Raising a lower bound with batches of operators: 4 electrons in 6 orbitals of BAs at 2.25 Å

BAs, with its nuclei 2.25 Å apart along z. We keep 4 electrons in 6 localized ROHF/def2-SVP orbitals of the triplet, and freeze the other 34. Filled in the mean field: 1 = σ(B–As). Half filled: 2 = py(As), 3 = σ′(B–As). Empty: 4 = σ*(B–As), 5 = py(B), 6 = πx*(B–As).

Let a_p and b_p remove an up and a down electron from orbital p, and E_pq = a_p†a_q + b_p†b_q. Then H = Σ h_pq E_pq + ½ Σ (pq|rs) (E_pq E_rs − δ_qr E_ps) is defined by these rounded integrals, with h_pq = h_qp and (pq|rs) = (qp|rs) = (rs|pq). Any others are set to zero. That can drop small repulsion integrals, apart from their mean field, which we add to h. With that and the rounding, this H is only a model of the active space. Energies are in millihartree.
h11 = −1629, h22 = −1112, h33 = −1322, h44 = −1056, h55 = −1263, h66 = −1258, h13 = −22, h14 = −124, h25 = −118, h34 = −65
(11|11) = 445, (11|22) = 277, (11|33) = 380, (11|44) = 378, (11|55) = 408, (11|66) = 393, (22|22) = 357, (22|33) = 243, (22|44) = 313, (22|55) = 252, (22|66) = 249, (33|33) = 411, (33|44) = 328, (33|55) = 379, (33|66) = 365, (44|44) = 384, (44|55) = 334, (44|66) = 332, (55|55) = 440, (55|66) = 381, (66|66) = 405
(12|12) = 18, (13|13) = 78, (14|14) = 66, (15|15) = 66, (16|16) = 59, (23|23) = 8, (24|24) = 16, (25|25) = 43, (26|26) = 6, (34|34) = 61, (35|35) = 29, (36|36) = 27, (45|45) = 20, (46|46) = 20, (56|56) = 20
(11|13) = 16, (11|14) = 80, (11|25) = 52, (11|34) = 49, (22|13) = 52, (22|14) = −14, (22|25) = −41, (22|34) = −40, (33|13) = −46, (33|14) = 35, (33|25) = 45, (33|34) = 66, (44|13) = 46, (44|14) = 34, (44|25) = 6, (55|13) = −34, (55|14) = 75, (55|25) = 66, (55|34) = 61, (66|13) = −26, (66|14) = 65, (66|25) = 45, (66|34) = 50
(12|15) = 26, (12|23) = 5, (12|24) = −6, (12|35) = −9, (12|45) = 15, (13|25) = −25, (13|34) = −41, (14|25) = 36, (14|34) = 40, (15|23) = −3, (15|24) = 7, (15|35) = −28, (15|45) = 26, (16|36) = −25, (16|46) = 23, (23|24) = −6, (23|35) = 5, (23|45) = 4, (25|34) = 38, (26|56) = 4, (36|46) = −2

E₀ is the lowest energy of this finite-basis H for 4 electrons with total spin 1. ⟨H⟩ is linear in the moments γ_pq = ⟨E_pq⟩ and Γ(pq|rs) = ⟨E_pq E_rs⟩ − δ_qr γ_ps, the spin-free one- and two-electron reduced density matrices (RDMs). As H is real, we can take the state to be real, with γ_pq = γ_qp and Γ(pq|rs) = Γ(rs|pq) = Γ(qp|sr). Minimizing ⟨H⟩ over all values of the moments that meet a chosen set of necessary conditions is a semidefinite program, and gives a lower bound (the variational 2-RDM method, or bootstrap).

Our operators are the excitations E_pq, the triplet excitations M_pq = √6 b_p†a_q, the singlet pairs S_pq = b_q a_p + b_p a_q, the triplet pairs T_pq = √6 a_q a_p, the hole pairs S† and T†, and c_p = √2 a_p and c†. The square roots only clear fractions. Averaging a state over all directions of its spin leaves γ and Γ unchanged, so we always do so, for trial states too. Then γ and Γ determine the averages of our operators' products, through ⟨a_p†a_q⟩ = γ_pq/2, ⟨a_p†b_r†b_s a_q⟩ = [2Γ(pq|rs) + Γ(ps|rq)]/6 and ⟨a_p†a_r†a_s a_q⟩ = [Γ(pq|rs) − Γ(ps|rq)]/6, and the same with a and b exchanged.

The N-representability conditions that we impose are:
- Sum rules, two for the number of electrons and one for the total spin: Σ γ_pp = 4, Σ_r Γ(pq|rr) = 3γ_pq and Σ Γ(pq|qp) = −4.
- The square O†O has ⟨O†O⟩ ≥ 0 for every real combination O of the operators in a chosen basis, so that their moment matrix ⟨A†B⟩ is positive semidefinite. It has a block for each type of operator, and the constant 1 counts as type E. Complete blocks give the P (S, T), Q (S†, T†) and G (E, M) conditions.

For a cubic operator O, the three-body terms cancel in the anticommutator {O†, O} = O†O + OO†, which we take as its square. So ⟨{O†, O}⟩ ≥ 0 is one more condition on the same moments (Erdahl). Cubic operators in the basis get blocks of their own, with entries ⟨{A†, B}⟩. The blocks Ec and Ma hold the products E_pq c_r (spin 1/2) and M_pq a_r (spin 3/2), and if complete they give the T2 condition. Sc and Ta hold S_pq c_r (spin 1/2) and T_pq a_r (spin 3/2), and give T1. Not all are independent, as S_pq c_r + S_qr c_p + S_rp c_q = 0.

This H is small enough to diagonalize, so we do that first. To make a trial state, we take the main kets of the exact lowest state, and optimize and round their amplitudes. This trial state, which we don't normalize, gives an upper bound. In its kets, pq creates the singlet pair a_p†b_q† + a_q†b_p†, pp creates a_p†b_p†, and a lone p creates a_p†.
ψ = 100|11 2 3⟩ − 11|11 3 5⟩ + 9|11 4 5⟩ − 9|55 2 3⟩ + 8|33 1 5⟩ − 8|66 2 3⟩ + 7|13 2 4⟩ + 7|14 3 5⟩ + 7|55 1 2⟩ − 6|44 2 3⟩ + 6|66 1 2⟩ − 5|11 2 4⟩ − 4|22 3 5⟩ − 4|44 1 2⟩ + 3|14 2 3⟩ − 3|22 1 5⟩ + 2|15 3 4⟩ + |44 3 5⟩ + |55 2 4⟩ − |66 4 5⟩
Its energy is U ≈ −3828.871, and its correlation energy, counted from its first ket, is 35. The orbitals hold 1.93, 0.97, 0.99, 0.03, 0.06 and 0.02 electrons. By the gap we mean U minus the lower bound, and by a gain or loss a rise or fall of the lower bound. We also use E₀ to judge our progress and decide when to stop.

We start with every linear and quadratic operator in the basis. The bound is then −3844.07.

For a large molecule, one solve for each operator is too slow, so here we add batches of up to 8. A candidate is an operator or small group that would give its block a negative eigenvalue at the minimizer, and its square is that of the lowest eigenvector. In each round we shortlist up to 80 candidates, by cheap estimates that use ψ. Choices are made before rounding, and ties or very near ties are broken arbitrarily. Gains, losses and computed bounds follow from the rounded gaps, so a very small gain or loss shows as zero. Moments, matrix entries, weights and other diagnostics are each rounded from unrounded values, so they can disagree in the last digits, or show as zero when small. Numbers are computed in floating point unless they are called proved. Proved bounds are rounded outwards, and the windows between them come from the printed numbers, as do percentages. By the minimizer we mean the optimal moments, taken near their analytic centre if they aren't unique.

If a square averages to −v at the minimizer, forcing it up to zero should raise the bound by about kv²/2, where k is its stiffness. A new operator often gains more than that, since it allows other squares too. One extra solve gives the stiffness of every square: 1/k = gᵀ(∇²Φ)⁻¹g, where g is the gradient of that average with respect to the independent moments, and Φ = −μ Σ log det is the interior-point solver's barrier, summed over the blocks and scalar inequalities, at the central path's point with μ = gap/200.

Candidates can overlap, if they push the minimizer the same way. With C_ij = g_iᵀ(∇²Φ)⁻¹g_j, the overlap of two is C_ij/√(C_ii C_jj), and a batch's joint estimate is the maximum of w·v − wᵀCw/2 over weights w ≥ 0. We fill batches in several ways: by violation per operator, by estimate per operator, by whatever adds most to the joint estimate per operator, and by estimate within each of the two most promising blocks, if that gives a full batch that is new. To offset the factors √6, we divide the violations in blocks Ma and Ta by 1.5 before comparing them. We then solve again for each batch and keep the best. The gains of single candidates and pairs are shown only for comparison, and the pairs are mostly those with the lowest and highest overlaps.

The dual solution is a certificate: it writes ⟨H⟩ as the bound plus nonnegative terms, such as weighted squares. A term's slack is its value in ψ, so the slacks add up to the gap and show where the bound, or ψ, falls short. In a tight certificate, an operator's square can therefore have a large weight only if the operator nearly annihilates ψ. A certificate's split into squares isn't unique, so squares that we quote in different places can come from different splits.

Round 1. The gap is 15.20.
Slack in each block or other part of the certificate, leaving out any that rounds to zero: E 8.3, M 2.6, S 2.7, S† 0.8, T 0.8.
Terms with most slack, taking at most one from each block: the square of E22 − 0.91 E34 + 0.86 E13 − 1.36 + … with weight 91 has 3.8; the square of M11 − 0.5 M34 − 0.41 M13 + 0.24 M44 + … with weight 16 has 1.4.
The candidates in any of the batches:
add | lowest eigenvector of the enlarged matrix | eigenvalue −v | eigenvector's square in ψ | k | kv²/2 | gain
M11a4, M31a4, M41a3, M51a2 | 0.8 M11a4 − 0.6 M31a4 − 0.07 M51a2 − 0.06 M41a3 | −0.050 | 0.045 | 1100 | 1.4 | 1.02
M11a4, M31a4, M51a2 | 0.8 M11a4 − 0.6 M31a4 − 0.07 M51a2 | −0.039 | 0.045 | 1100 | 0.84 | 0.72
S11c4, S33c4, S55c4, S66c4 | 0.9 S11c4 + 0.4 S33c4 + 0.1 S55c4 + 0.1 S66c4 | −0.0084 | 0.072 | 200 | 0.01 | 0.01
S11c5, S13c5, S33c5, S66c5 | 0.8 S13c5 − 0.5 S33c5 − 0.3 S11c5 − 0.06 S66c5 | −0.037 | 0.051 | 270 | 0.18 | 0.26
Some pairs of them:
one | other | overlap | gain from both
M11a4, M31a4, M41a3, M51a2 | S11c5, S13c5, S33c5, S66c5 | 0.11 | 1.09
M11a4, M31a4, M51a2 | S11c5, S13c5, S33c5, S66c5 | 0.06 | 0.83
S11c4, S33c4, S55c4, S66c4 | S11c5, S13c5, S33c5, S66c5 | −0.05 | 0.28
The batches:
filled by | candidates | sum of estimates | joint estimate | gain
most violated | S11c5, S13c5, S33c5, S66c5; M11a4, M31a4, M51a2 | 1.02 | 1.0 | 0.83
highest estimates | M11a4, M31a4, M41a3, M51a2; S11c5, S13c5, S33c5, S66c5 | 1.58 | 1.5 | 1.09
best joint estimate | M11a4, M31a4, M41a3, M51a2; S11c5, S13c5, S33c5, S66c5 | 1.58 | 1.5 | 1.09
block Sc only | S11c5, S13c5, S33c5, S66c5; S11c4, S33c4, S55c4, S66c4 | 0.19 | 0.20 | 0.28
We keep M11a4, M31a4, M41a3, M51a2, S11c5, S13c5, S33c5 and S66c5.

Round 2. The gap is 14.11.
The off-diagonal moments that lower the minimizer's energy most, relative to ψ, are γ25 = 0.143 (0.112 in ψ; coefficient −236 in ⟨H⟩, counting every term with this moment), Γ(25|34) = −0.14 (−0.08 in ψ; coefficient 76 in ⟨H⟩) and Γ(13|22) = −0.029 (0.005 in ψ; coefficient 104 in ⟨H⟩).
The candidates in any of the batches:
add | eigenvector | −v | in ψ | k | kv²/2 | gain
E21c4, E23c1, E53c1 | 0.9 E23c1 + 0.4 E21c4 + 0.2 E53c1 | −0.018 | 0.046 | 110 | 0.02 | 0.02
M11a3 | 0.8 M11a4 − 0.5 M31a4 − 0.3 M11a3 − 0.07 M51a2 + … | −0.0063 | 0.042 | 2100 | 0.04 | 0.10
M11a3, M31a3 | 0.9 M11a4 − 0.4 M31a4 − 0.3 M11a3 + 0.07 M31a3 + … | −0.018 | 0.041 | 1200 | 0.19 | 0.33
M13a4, M24a5, M33a4, M43a4 | 0.9 M43a4 − 0.4 M11a4 + 0.07 M31a4 + 0.07 M13a4 + … | −0.023 | 0.038 | 410 | 0.11 | 0.21
M21a2 | 0.8 M11a4 − 0.5 M31a4 − 0.06 M51a2 + 0.03 M21a2 + … | −0.0033 | 0.044 | 4900 | 0.03 | 0.07
M54a5 | 0.8 M11a4 − 0.6 M31a4 + 0.1 M54a5 − 0.06 M41a3 + … | −0.0012 | 0.041 | 6700 | <0.01 | 0.03
S11c4, S25c4, S55c4, S66c4 | S11c4 + 0.1 S25c4 + 0.1 S55c4 + 0.1 S66c4 | −0.017 | 0.057 | 210 | 0.03 | 0.04
S22c5 | 0.8 S13c5 − 0.4 S33c5 − 0.3 S11c5 + 0.3 S22c5 + … | −0.010 | 0.058 | 280 | 0.01 | 0.05
S34c5 | 0.9 S13c5 − 0.4 S33c5 − 0.3 S11c5 − 0.1 S34c5 + … | −0.019 | 0.050 | 940 | 0.17 | 0.18
S35c4 | 0.8 S13c5 − 0.5 S33c5 − 0.3 S11c5 + 0.05 S35c4 + … | −0.0053 | 0.051 | 1700 | 0.02 | 0.04
S55c2 | 0.8 S13c5 − 0.5 S33c5 − 0.3 S11c5 + 0.03 S55c2 + … | −0.0037 | 0.049 | 1500 | 0.01 | 0.02
Some pairs of them:
one | other | overlap | gain from both
M11a3 | S34c5 | −0.22 | 0.35
M21a2 | M54a5 | 0.79 | 0.10
S11c4, S25c4, S55c4, S66c4 | S22c5 | 0.03 | 0.10
S35c4 | S55c2 | 0.91 | 0.07
The batches:
filled by | candidates | sum of estimates | joint estimate | gain
most violated | S34c5; S22c5; E21c4, E23c1, E53c1; M11a3, M31a3; S35c4 | 0.41 | 0.33 | 0.61
highest estimates | S34c5; M11a3, M31a3; M21a2; M13a4, M24a5, M33a4, M43a4 | 0.50 | 0.37 | 0.77
best joint estimate | S34c5; M11a3; M13a4, M24a5, M33a4, M43a4; M21a2; S22c5 | 0.36 | 0.31 | 0.74
block Ma only | M11a3, M31a3; M21a2; M13a4, M24a5, M33a4, M43a4; M54a5 | 0.33 | 0.24 | 0.64
block Sc only | S34c5; S35c4; S22c5; S55c2; S11c4, S25c4, S55c4, S66c4 | 0.24 | 0.19 | 0.35
We keep M11a3, M13a4, M21a2, M24a5, M31a3, M33a4, M43a4 and S34c5.

Round 3. The gap is 13.34.
The candidates in any of the batches:
add | eigenvector | −v | in ψ | k | kv²/2 | gain
M21a5 | 0.8 M11a4 − 0.4 M31a4 + 0.3 M43a4 − 0.3 M21a5 + … | −0.0070 | 0.043 | 3000 | 0.07 | 0.14
M41a4 | 0.6 M41a4 − 0.6 M11a4 + 0.5 M43a4 + 0.2 M11a3 + … | −0.013 | 0.027 | 1200 | 0.10 | 0.19
M51a5 | 0.9 M43a4 − 0.2 M11a4 + 0.2 M51a5 − 0.2 M11a3 + … | −0.0043 | 0.032 | 1900 | 0.02 | 0.07
M52a3, M54a5 | 0.8 M54a5 + 0.4 M43a4 + 0.2 M11a4 − 0.2 M24a5 + … | −0.016 | 0.048 | 290 | 0.04 | 0.14
M61a6 | 0.8 M11a4 − 0.5 M31a4 − 0.3 M61a6 − 0.1 M11a3 + … | −0.00086 | 0.037 | 5400 | <0.01 | 0.01
M63a6 | 0.9 M43a4 − 0.3 M63a6 − 0.2 M11a3 − 0.2 M31a4 + … | −0.0030 | 0.027 | 1300 | 0.01 | 0.03
M64a6 | 0.9 M43a4 − 0.4 M64a6 − 0.2 M11a4 − 0.1 M11a3 + … | −0.0026 | 0.027 | 1400 | <0.01 | 0.03
S11c2, S22c5, S44c5, S55c2 | 0.8 S11c5 + 0.5 S13c5 + 0.3 S22c5 − 0.2 S11c2 + … | −0.043 | 0.054 | 180 | 0.17 | 0.41
S11c2, S44c5, S55c2 | 0.9 S11c5 + 0.2 S13c5 − 0.2 S11c2 + 0.1 S33c5 + … | −0.032 | 0.054 | 200 | 0.10 | 0.28
S12c3 | 0.9 S13c5 − 0.3 S11c5 − 0.3 S33c5 + 0.09 S12c3 + … | −0.0054 | 0.043 | 1800 | 0.03 | 0.06
S13c2 | 0.9 S13c5 − 0.3 S33c5 − 0.3 S11c5 − 0.08 S13c2 + … | −0.0039 | 0.043 | 2100 | 0.02 | 0.05
S22c5 | 0.8 S13c5 − 0.4 S11c5 − 0.3 S33c5 + 0.3 S22c5 + … | −0.012 | 0.051 | 380 | 0.03 | 0.10
S23c4 | 0.8 S13c5 − 0.4 S33c5 − 0.3 S11c5 + 0.2 S23c4 + … | −0.0038 | 0.046 | 3100 | 0.02 | 0.06
S45c1 | 0.8 S13c5 − 0.4 S33c5 − 0.4 S11c5 + 0.2 S45c1 + … | −0.0033 | 0.049 | 3100 | 0.02 | 0.05
Some pairs of them:
one | other | overlap | gain from both
M41a4 | S11c2, S44c5, S55c2 | −0.13 | 0.50
M51a5 | M64a6 | 0.78 | 0.10
M63a6 | S11c2, S22c5, S44c5, S55c2 | −0.04 | 0.44
S12c3 | S13c2 | 0.98 | 0.07
The batches:
filled by | candidates | sum of estimates | joint estimate | gain
most violated | S22c5; S11c2, S44c5, S55c2; M41a4; S12c3; M52a3, M54a5 | 0.30 | 0.27 | 0.83
highest estimates | M41a4; M21a5; S11c2, S22c5, S44c5, S55c2; S12c3; S23c4 | 0.39 | 0.35 | 0.85
best joint estimate | M41a4; M21a5; S11c2, S44c5, S55c2; S12c3; M52a3, M54a5 | 0.34 | 0.32 | 0.84
block Ma only | M41a4; M21a5; M52a3, M54a5; M51a5; M63a6; M64a6; M61a6 | 0.24 | 0.20 | 0.56
block Sc only | S11c2, S22c5, S44c5, S55c2; S12c3; S23c4; S45c1; S13c2 | 0.26 | 0.20 | 0.68
We keep M21a5, M41a4, S11c2, S12c3, S22c5, S23c4, S44c5 and S55c2. Since M21a5 takes an electron from the nearly empty py(B), and its adjoint puts an electron into the nearly full σ(B–As), both nearly annihilate ψ, and its square averages to only 0.15 there. The new certificate has M21a5 in the square of M11a4 − 0.63 M31a4 − 0.39 M11a3 − 0.19 M21a5 + …, with weight 18, and its cross terms with M21a5 supply −5.4 of the coefficient −18 of Γ(12|53) in ⟨H⟩.

With 24 operators added, the bound is −3841.36 and the gap is 12.49. We stop here, because none of the batches that we try next would close even a twentieth of the gap.

Gains from completing one block: Ec → 9.21; Ma → 0.67; Sc → 2.13; Ta → 0.00.
Completing every cubic block would leave a gap of 3.28.

The sum-of-squares certificate for the conditions that we chose, rounded to rational numbers and verified in exact arithmetic, proves E₀ ≥ −3841.36. These are some of its main squares:
weight | operator | slack
116 | E14 + 0.69 E34 − 0.45 E22 + 0.34 + … | 2.1
53 | E13 + 0.87 E22 − 0.83 E34 − 1.66 + … | 1.7
22 | M11a4 − 0.52 M31a4 − 0.37 M11a3 − 0.29 M41a4 + … | 1.3
15 | S13c5 − 0.38 S33c5 − 0.21 S11c5 + 0.18 S23c4 + … | 0.8
13 | M43a4 + 0.45 M41a4 − 0.28 M31a4 + 0.12 M33a4 + … | 0.4
12 | S11c5 + 0.24 S33c5 − 0.16 S11c2 + 0.15 S22c5 + … | 0.8
To see why E22 and the constant go together, note that E22|11 2 3⟩ = |11 2 3⟩. So this ket of ψ is annihilated by E22 − 1. Its square averages to 0.035 in ψ, against 1.0 for E22 alone.
Since S11c5 takes an electron from the nearly empty py(B), and its adjoint puts an electron into the nearly full σ(B–As), both nearly annihilate ψ, and its square averages to only 0.16 there.

With the trial state, we have proved −3841.36 ≤ E₀ ≤ −3828.87, a window of 12.49, or 36% of ψ's correlation energy. Our earlier diagonalization gave E₀ ≈ −3829.19, so the lower bound is off by 12.17 and the upper by 0.32.